Freezing one spin at a time: a lower bound for a C₁₂H₁₂ dication with one hexagon in the Hubbard model

The neutral parent is C₁₂H₁₂, with the SMILES C=Cc1cccc(C=C)c1C=C. Its 12 carbons, numbered in that order, have one π orbital each, and the 12 bonds are 1–2–…–9, 10–11–12, 3–10 and 7–10. The Hamiltonian is H = −Σ tᵢⱼhᵢⱼ + U Σ nᵢ↑nᵢ↓, where hᵢⱼ = Σσ (c†ᵢσ cⱼσ + h.c.) hops along a bond. The hopping tᵢⱼ is 1.1 on 1–2, 8–9 and 11–12, 0.9 on 2–3, 7–8 and 10–11, and 1 on the other bonds, with U = 1.

We bound E₀, the lowest energy of this finite lattice model with 10 π electrons, from below using only 12×12 matrices.

Bounds are rounded outwards (lower ones down, upper ones up), unless marked “about”. Gaps and percentages come from the printed numbers.

The Hückel levels are ±2.279, ±1.595, ±1.418, ±1.204, ±0.690 and ±0.622, so 10 free electrons close a shell below a gap of 0.068. Minimizing the one-body part and the interaction separately gives about −14.37. From above, the best determinant found, with Sᶻ = 1, gives −12.313 and a Lanczos vector of spin 1 over 627,264 determinants gives E₀ ≤ −12.482, a correlation energy of 0.169.

Every multiplet has a state with five electrons of each spin. Write H = H↑ + H↓, where H↑ has the up spins' one-body terms and half of the interaction. The down electrons don't move in H↑ (a Falicov–Kimball model), so its minimum is found by freezing them on five atoms, raising those by 0.5, and filling the lowest five levels. H↓ has the same minimum. There are 792 patterns, in 416 symmetry classes, and all were bounded in interval arithmetic in 0.04 s. These are the lowest eight and the highest two. A bond is cut if just one of its ends holds a frozen electron.

frozen on | equivalent patterns | bonds cut | moving electrons there | energy ≥
{1, 3, 5, 10, 12} | 2 | 8 | 1.42 | −6.3903
{1, 5, 9, 10, 12} | 1 | 8 | 1.41 | −6.3865
{1, 3, 6, 10, 12} | 2 | 8 | 1.42 | −6.3813
{1, 3, 9, 10, 12} | 2 | 7 | 1.42 | −6.3789
{1, 5, 7, 10, 12} | 2 | 8 | 1.45 | −6.3715
{1, 5, 6, 10, 12} | 2 | 7 | 1.45 | −6.3654
{1, 3, 7, 10, 12} | 2 | 7 | 1.47 | −6.3613
{1, 3, 5, 6, 12} | 2 | 7 | 1.44 | −6.3598
{2, 3, 4, 5, 11} | 2 | 5 | 1.88 | −6.1630
{2, 3, 4, 5, 8} | 2 | 5 | 1.73 | −6.1583

With {1, 3, 5, 10, 12} frozen, the filled levels are −2.072, −1.474, −1.191, −1.052 and −0.602, and the next is −0.270. Before rounding, the filled levels add up to the table's first energy, so E₀ ≥ 2×(−6.3903) = −12.7806. That closes 84% of the distance from −14.37 to the upper bound and leaves 177% of the correlation energy.

Nothing yet makes the frozen and the moving electrons share one density, as the two spins do at Sᶻ = 0 in any multiplet. Adding Σ wᵢ(nᵢ↑ − nᵢ↓) to H↑ and subtracting it from H↓ leaves H unchanged, and keeps the halves mirror images. A moving electron now pays wᵢ and a frozen one −wᵢ. The table gives mean densities per spin and atom for the pattern above, each rounded on its own, and tuned values of w, with w₁ = 0.

equivalent atoms | frozen | moving | trial state | w
1, 9 | 1/2 | 0.37 | 0.39 | 0
2, 8 | 0 | 0.52 | 0.44 | 0.04
3, 7 | 1/2 | 0.40 | 0.42 | 0.02
4, 6 | 0 | 0.53 | 0.40 | 0.01
5 | 1 | 0.32 | 0.44 | 0.03
10 | 1 | 0.28 | 0.41 | 0.01
11 | 0 | 0.52 | 0.45 | 0.04
12 | 1 | 0.22 | 0.40 | −0.03

lowest patterns now | bonds cut | filled levels' sum ≥ | Σw over the pattern | energy ≥
{1, 2, 3, 6, 11} | 6 | −6.2245 | 0.11 | −6.3345
{1, 2, 4, 6, 11} | 7 | −6.2330 | 0.1 | −6.3330
{1, 2, 4, 6, 8} | 7 | −6.2323 | 0.1 | −6.3323
{1, 2, 6, 8, 11} | 7 | −6.2017 | 0.13 | −6.3317
{2, 5, 7, 11, 12} | 8 | −6.2304 | 0.1 | −6.3304
{1, 2, 3, 4, 6} | 4 | −6.2502 | 0.08 | −6.3302

So E₀ ≥ 2×(−6.3345) = −12.6690, and the gap shrinks by 37%, to 111% of the correlation energy. For other U and electron numbers N the same steps give:

U | N | a lowest pattern at w = 0 | bonds cut | E₀ ≥ | with tuned w | E₀ ≤ (determinant)
−4 | 10 | {2, 4, 6, 8, 10} | 11 | −27.365 | −27.266 | −25.091
0.5 | 10 | {1, 3, 5, 10, 12} | 8 | −13.531 | −13.459 | −13.308
2 | 10 | {1, 5, 9, 10, 12} | 8 | −11.527 | −11.386 | −10.364
4 | 10 | {1, 5, 9, 11, 12} | 5 | −9.913 | −9.658 | −7.250
8 | 10 | {1, 5, 9, 11, 12} | 5 | −8.542 | −7.983 | −4.970
16 | 10 | {1, 5, 9, 11, 12} | 5 | −7.635 | −7.005 | −4.145
1 | 8 | {1, 4, 9, 12} | 5 | −12.115 | −11.876 | −11.620
1 | 12 | {1, 3, 5, 7, 9, 11} | 12 | −12.961 | −12.961 | −12.614